7 repelling beads joined by 10 springs

Classical beads a to g move in a plane. Each of the springs ab, ac, ad, bc, bd, be, cd, ce, ef, fg has the energy r²/2, and each of the 21 pairs of beads adds 1/r, r being their distance. Springs can cross. Enclose the lowest energy E₀.

Bounds are rounded outwards (lower ones down, upper ones up), the best c down, and energies in other dimensions up. Unless stated otherwise, gaps come from the printed bounds.

For any w > 0, 1/r ≥ m(w) − wr²/2 with m = (3/2)w^(1/3), and equality at w = 1/r³. Giving each pair a weight w leaves Σ m(w) plus a quadratic form in the positions, with the matrix Ω = L − L(w), where L is the springs' graph Laplacian and L(w) that of the weights. So Ω ⪰ 0 proves E₀ ≥ Σ m(w).

Equal weights. The degrees are 3, 4, 4, 3, 3, 2, 1, and det(λ − L) = λ(λ − 2)(λ − 4)(λ − 5)(λ³ − 9λ² + 21λ − 7). Its lowest nonzero root, 0.3983, must cover the eigenvalue 7w of L(w), so w = 0.0569 and E₀ ≥ 12.11.

Paths. There are 10, 5, 4, 2 pairs at graph distances D = 1, 2, 3, 4. Try w = c/D³. By Cauchy–Schwarz a pair's r² is at most D times the sum of r² along a shortest path, so it loads each spring there by c/D², shared equally among such paths. The loads, divided by c, are
ef: 1 + 3/4 + 4/9 + 2/16 = 2.3194
be ce: 1 + 2/4 + 2/9 + 1/16 = 1.7847
fg: 1 + 1/4 + 2/9 + 2/16 = 1.5972
ab ac bd cd: 1 + (1/2)/4 + (1/2)/9 + (1/2)/16 = 1.2118
ad bc: 1
Loads up to 1 keep Ω ⪰ 0, so c ≈ 0.4311. The unrounded c gives m ≈ 1.1332, 0.5666, 0.3777, 0.2833 and E₀ ≥ 16.24. Testing Ω directly allows c = 0.5343, for 17.44.

Free weights. E is convex in the Gram matrix of the beads, so its minimum in 6 dimensions is easy to find, and its unrounded distances give the best w, here rounded down.
pairs | D | r | w | m | r in 2D
ab ac bd cd | 1 | 1.080 | 0.793 | 1.3884 | 0.95–1.28
ad | 1 | 0.959 | 1.13 | 1.5624 | 0.89
bc | 1 | 0.891 | 1.41 | 1.6820 | 0.83
be ce | 1 | 1.252 | 0.509 | 1.1977 | 1.24
ef | 1 | 1.380 | 0.38 | 1.0865 | 1.38
fg | 1 | 1.150 | 0.657 | 1.3040 | 1.15
ae de | 2 | 2.085 | 0.11 | 0.7187 | 2.16
bf cf | 2 | 2.588 | 0.0576 | 0.5793 | 2.58
eg | 2 | 2.530 | 0.0617 | 0.5927 | 2.53
af df | 3 | 3.443 | 0.0245 | 0.4357 | 3.52
bg cg | 3 | 3.727 | 0.0193 | 0.4024 | 3.72
ag dg | 4 | 4.584 | 0.0103 | 0.3264 | 4.66
Ω has the diagonal 0.139, 0.418, 0.418, 0.139, 1.32, 0.799, 0.222, and exact elimination finds only the positive pivots 0.139, 0.110, 0.02, 0.02, 0.148, 0.01. So E₀ ≥ 19.10. Weights of 14 digits (<0.01 s) give 19.11, and with the best of 150 descents in 2D,
19.11 ≤ E₀ ≤ 19.27.

Relative to the upper bound, the gap is 37% with equal weights, 16% with paths, 9.5% with the best c and 0.83% with free weights. The relaxed optimum spans 3 dimensions (numerically), with Σx² = 18.4, 0.460, 0.397 along its principal axes. The trial has Σx² = 19.0, 0.738. Of the gap, from unrounded values, 1.5% is the quadratic form Ω, and the tangents lose 98.5%, led by the rows of ab (85.1%), ad (6.2%) and bc (5.3%). The best energies found in 1D (20.83) and in 3D (19.12) obey the same bound.